Orientation of ClBeI in 300 kV/cm and 20 GW/cm²

Treat ClBeI as a rigid linear rotor with B = 1.129 GHz. A static field of 300 kV/cm acts on its dipole of 0.41 D, and a nonresonant laser of 20 GW/cm², polarized along that field, acts on its polarizability anisotropy of 4.7 Å³ (B3LYP/def2-TZVPPD). The coupling is 0.5034 GHz per D·kV/cm and 0.3163 GHz per Å³·GW/cm². In units of B, rounded, with constants dropped and nuclear spin ignored,

H = J² − 54.8 cos θ − 26.3 cos²θ,

where θ is the angle between axis and field. The angular momentum J has projection M = 1 on the field. Bound the lowest energy E in this sector, and its ⟨cos θ⟩. All claims are about this model, not about experiment.

Bounds, including derived ones and the tabulated min U and max U, are rounded outwards (lower ones down, upper ones up). Slacks come from the printed numbers.

Put c = cos θ and write the state's θ dependence as (1 − c²)^(1/2)f(c). Then H takes f to −(1 − c²)f″ + 4cf′ + (2 − 54.8c − 26.3c²)f. Dropping the derivatives gives E ≥ −79.10, from c = 1. The field-free state f = 1 has ⟨c⟩ = 0 and ⟨c²⟩ = 0.2, so E ≤ −3.26.

For f = exp(∫W dc) the local energy is

U = 2 − 54.8c − 26.3c² + 4cW − (1 − c²)(W′ + W²),

and Barta's inequalities put E between its least and greatest values on [−1, 1]. The least is concave in W, so finding a good polynomial W is a convex problem.

W = 6.55 gives U = −40.9025 − 28.6c + 16.6025c², with minimum −53.219 at c = 0.86.

W = 7.1265 − 0.617c gives U ≈ −48.17 − 17.4999c + 21.02131c² − 8.7941c³ + 0.38069c⁴, with minima −53.0631 at c = 0.79 and −53.0620 at c = 1.

W = 7.39301 − 1.18715c + 0.30799c² gives U ≈ −51.469447 − 8.290716c + 16.457575c² − 14.974023c³ + 5.868414c⁴ − 0.731261c⁵ + 0.094858c⁶, with minima −53.04766 at c = 0.68 and −53.04767 at c = 0.91.

In the table, Ritz's upper bound uses a polynomial f of one degree more than W. Degree 25 gives E ≤ −53.04652721, which is 49.8 below the field-free state's energy. Slack is the distance from min U up to that bound, relative to 49.8. The moments are those of the dual optimum, an uncertified distribution on the lowest points of U.

degree of W | min U | slack | max U | Ritz | ⟨c⟩ | ⟨c²⟩ | time
0 | −53.22 | 0.35% | 5 | −28 | 0.859 | 0.738 | 30 ms
1 | −53.064 | 0.035% | 0 | −42 | 0.856 | 0.742 | 50 ms
2 | −53.0477 | 0.0024% | −5 | −48.7 | 0.856 | 0.743 | 80 ms
3 | −53.04669 | 0.00033% | −8 | −51.5 | 0.856 | 0.743 | 100 ms
5 | −53.0465304 | 6.4×10⁻⁶% | −15 | −52.964 | 0.856 | 0.743 | 200 ms

The state of degree 25 has ⟨c⟩ = 0.856 and ⟨c²⟩ = 0.743. Altogether −53.0465304 ≤ E ≤ −53.04652721, or about −59.89 GHz for ClBeI. Barta's lower bound is closer than Ritz's upper one in every row. The constant W = 54.8/4 would make U flat, and the bound exact, if the cos²θ coupling were W² ≈ 188 in place of 26.3.

E is concave in the coupling x = 54.8 of cos θ, with slope −⟨cos θ⟩. Lower bounds on either side (each from its own W), with the Ritz bound at x (rounded up), therefore enclose the slope. W of degree 0 gives E ≥ −44.67 at x = 44.8 and E ≥ −61.85 at 64.8, so (−44.67 + 53.04)/10 ≤ ⟨cos θ⟩ ≤ (−53.04 + 61.85)/10, or 0.837 ≤ ⟨cos θ⟩ ≤ 0.881. W of degree 1 gives E ≥ −50.499 at x = 51.8 and E ≥ −55.635 at 57.8, so (−50.499 + 53.046)/3 ≤ ⟨cos θ⟩ ≤ (−53.046 + 55.635)/3, or 0.849 ≤ ⟨cos θ⟩ ≤ 0.863. W of degree 5 gives E ≥ −52.960949 at x = 54.7 and E ≥ −53.132121 at 54.9, so (−52.960949 + 53.046527)/0.1 ≤ ⟨cos θ⟩ ≤ (−53.046527 + 53.132121)/0.1, or 0.85578 ≤ ⟨cos θ⟩ ≤ 0.85594. The mean dipole of ClBeI along the field is between 0.350869 and 0.350936 D.

Gaps and ratios use the printed bounds unless stated. Intermediate decimals and uncertified values are each rounded from full precision. The final lower bound is the table's at degree 5.